Weighted clusters for the spin-1/2 XXZ model on the rhombohedral lattice, J = (1, 0.8), Δ = 2

Spins 1/2 sit on the infinite rhombohedral lattice (triangular layers in ABC stacking). Its 3D cell has one site (A), and A(1,−1,0) is A shifted by (1,−1,0) cells. Each cell's six bonds form two symmetry classes:
class 1, J₁ = 1: A–A(1,−1,0), A–A(1,0,1), A–A(0,1,1) (in a layer, making sheets)
class 2, J₂ = 0.8: A–A(1,0,0), A–A(0,1,0), A–A(0,0,1) (between layers, making a connected net)
H = Σ J (SˣᵢSˣⱼ + SʸᵢSʸⱼ + Δ SᶻᵢSᶻⱼ) counts each bond once, with Δ = 2 and ħ = 1. Bound the ground-state energy per site, e.

Bounds are rounded outwards (lower ones down, upper ones up). Gaps and percentages come from the printed numbers.

Let t₁, t₂ be the means of ⟨SˣSˣ + SʸSʸ⟩ over each class and z₁, z₂ those of ⟨SᶻSᶻ⟩ over each class. Then e = 3t₁ + 2.4 t₂ + 6z₁ + 4.8 z₂. One bond splits by its total Sᶻ, with levels −1, 0, 0.5 in class 1; −0.8, 0, 0.4 in class 2. Term by term, e ≥ −3 × 1 − 3 × 0.8 = −5.4000.

Any state bounds e from above. These repeat a unit along the given cell vectors, perhaps with commuting or disjoint gates on top, so that interval arithmetic can evaluate them on the infinite lattice.
optimized unit | repeated by | e ≤
two unentangled spins | (1,0,0) (1,−1,1) (0,1,1) | −0.9 + 10⁻⁶
two spins with 12 commuting gates exp(−iθSᶻSᶻ), one a bond, in local axes | (1,0,0) (1,−1,1) (0,1,1) | −1.0082
one 14-site cluster | (2,1,1) (2,−3,−1) (1,0,2) | −0.9624
one 12-site cluster joined by three 4-site gates | (2,0,0) (1,1,3) (1,−2,0) | −0.9910

For Anderson's cluster bound, spread one cell's total couplings, 3 for t₁, 2.4 for t₂, 6 for z₁ and 4.8 for z₂, over the matching terms in a cluster, to make an operator W. Averaged over its symmetry copies, ⟨W⟩ = e in the ground state, so e ≥ λ for its lowest eigenvalue λ. The weights can be tuned, and other terms added with weights that cancel over equivalent places, since neither changes that average. These are six of 50 clusters tried with tuned weights, each the best trade-off of bound and simplicity in its size range, except V, picked as a weaker contrast:
I, a triangle with two of its 22 neighbours: A, A(1,0,0), A(0,0,−1), A(0,1,0), A(1,−1,−1)
II, a triangle with four of its 22 neighbours: A, A(1,0,0), A(0,0,−1), A(0,1,0), A(1,−1,−1), A(1,−1,0), A(0,−1,−1)
III, a triangle with six of its 22 neighbours: A, A(1,0,0), A(0,0,−1), A(0,1,0), A(1,−1,−1), A(1,−1,0), A(0,−1,−1), A(1,0,1), A(−1,0,−1)
IV, a triangle with nine of its 22 neighbours: A, A(1,0,0), A(0,0,−1), A(0,1,0), A(1,−1,−1), A(1,−1,0), A(0,−1,−1), A(0,−1,0), A(1,0,1), A(−1,0,−1), A(−1,1,0), A(0,1,1)
V, a class-1 triangle with nine of its 22 neighbours: A, A(1,−1,0), A(0,−1,−1), A(1,0,0), A(0,0,−1), A(1,−1,−1), A(1,0,1), A(−1,0,−1), A(1,−2,−1), A(0,1,0), A(2,−1,0), A(0,−1,−2)
VI, a triangle with eleven of its 22 neighbours: A, A(1,0,0), A(0,0,−1), A(0,1,0), A(1,−1,−1), A(1,−1,0), A(0,−1,−1), A(0,−1,0), A(1,0,1), A(−1,0,−1), A(−1,1,0), A(0,1,1), A(−1,0,0), A(0,0,1)

The table has certified lower bounds on e, with the number of free weights in brackets. The gap is from a row's best bound to the best trial state's energy, relative to that energy's magnitude, 1.0082.
cluster | sites | bonds by class | equal weights | tuned weights | added pair terms | added four-site terms | gap | seconds
I | 5 | 5+3 | −1.8226 | −1.5979 (6) | none free | −1.5750 (10) | 56% | <0.1
II | 7 | 8+7 | −1.5069 | −1.4488 (14) | −1.4488 (16) | −1.3753 (82) | 36% | 0.3
III | 9 | 12+9 | −1.4218 | −1.2682 (20) | −1.2586 (30) | not run | 25% | 0.5
IV | 12 | 17+14 | −1.4692 | −1.1656 (32) | −1.1569 (58) | not run | 15% | 7
V | 12 | 18+12 | −1.4125 | −1.2116 (4) | −1.2078 (6) | −1.1902 (41) | 18% | 4
VI | 14 | 20+20 | −1.3485 | −1.1274 (42) | −1.1168 (82) | not run | 11% | 59
On VI, tuned weights close 65% of the gap from −1.3485 and added pair terms 3.1%.

Number the sites of V from 1 to 12. Each row's terms share its weight evenly.
for | terms | equal weight | mean in a ground state of that W | tuned weight
t₁ | 1–2, 1–3, 2–3, 4–5, 4–6, 5–6 | 1 | −0.069 | 1.33
t₁ | 1–7, 1–8, 2–7, 2–9, 3–8, 3–9, 4–10, 4–11, 5–10, 5–12, 6–11, 6–12 | 2 | −0.092 | 1.67
t₂ | 1–4, 1–5, 2–4, 2–6, 3–5, 3–6 | 1.2 | 0.057 | 1.46
t₂ | 1–10, 2–11, 3–12, 4–7, 5–8, 6–9 | 1.2 | −0.379 | 0.94
z₁ | 1–2, 1–3, 2–3, 4–5, 4–6, 5–6 | 2 | −0.058 | 2.63
z₁ | 1–7, 1–8, 2–7, 2–9, 3–8, 3–9, 4–10, 4–11, 5–10, 5–12, 6–11, 6–12 | 4 | −0.062 | 3.37
z₂ | 1–4, 1–5, 2–4, 2–6, 3–5, 3–6 | 2.4 | 0.047 | 3.32
z₂ | 1–10, 2–11, 3–12, 4–7, 5–8, 6–9 | 2.4 | −0.217 | 1.48
Equal weights let z₂ be −0.217 on 1–10 but 0.047 on the equivalent 1–4. Tuning gives these two terms the weights 0.25 and 0.55, and both means become −0.069 in a mixture of the tuned W's lowest states. For total Sᶻ = 0, 1, 2, 3, 4, W's lowest levels are −1.2116, −1.1712, −1.2115, −0.9774, −0.2926, and no other sector goes below the least of them. With these rounded weights, interval Cholesky factorization proves W ≥ −1.2116, so e ≥ −1.2116.

That optimum still tells apart operators that the lattice makes equivalent. Added terms equalize the set below, the best of up to four tried, using one of the two further free weights.
added terms | mean beforehand | weight
Sᶻ₁Sᶻ₆, Sᶻ₃Sᶻ₄, Sᶻ₂Sᶻ₅ | 0.113 | −0.24
Sᶻ₇Sᶻ₁₁, Sᶻ₈Sᶻ₁₀, Sᶻ₈Sᶻ₁₂, Sᶻ₉Sᶻ₁₁, Sᶻ₇Sᶻ₁₀, Sᶻ₉Sᶻ₁₂ | 0.143 | 0.24
The eight earlier weights are now 1.59, 1.41, 1.55, 0.85, 2.1, 3.9, 3.01, 1.79. With this rounding, W ≥ −1.2080, so e ≥ −1.2080, a gain of 0.0036. The table's −1.2078 comes from a separate certificate, with all six free weights tuned to seven decimals.

The best lower bound is the table's entry for VI with added pair terms, whose certificate isn't printed. So −1.1168 ≤ e ≤ −1.0082, which is 0.1082 to 0.2168 below the unentangled state's −0.9. Diagonalizing 15 sites with periods (2,−1,2) (1,2,1) (1,−1,−2) gives an uncertified −0.7777, which the upper bound rules out for the infinite lattice.
uncertified mean | optimum of cluster VI | best trial state | difference × coefficient in e
t₁ | −0.0803 | −0.0394 | 0.1227
t₂ | −0.0570 | −0.0264 | 0.0734
z₁ | −0.0716 | −0.0772 | −0.0336
z₂ | −0.0644 | −0.0757 | −0.0542
The last column adds up to 0.1083, which differs from cluster VI's gap of 0.1086 owing to rounding.

Retuning cluster IV, without added terms, at other values of Δ gives these bounds, beside its uncertified means:
Δ | e ≥ | t₁ | t₂ | z₁ | z₂
0.5 | −0.7122 | −0.11 | −0.11 | −0.04 | −0.04
1 | −0.8372 | −0.10 | −0.10 | −0.05 | −0.05
1.5 | −0.9914 | −0.09 | −0.09 | −0.06 | −0.06
2.5 | −1.3537 | −0.07 | −0.07 | −0.07 | −0.07
3 | −1.5511 | −0.06 | −0.07 | −0.07 | −0.07
4 | −1.9626 | −0.05 | −0.06 | −0.08 | −0.08
Used as a trial state at another Δ, the original ground state has energy e + (3z₁ + 2.4 z₂)(Δ − 2), which can't be below that row's bound. Since e ≤ −1.0082, Δ = 4 gives 3z₁ + 2.4 z₂ ≥ (−1.9626 + 1.0082)/2 ≥ −0.478 and Δ = 0.5 gives 3z₁ + 2.4 z₂ ≤ (−0.7122 + 1.0082)/(−1.5) ≤ −0.197.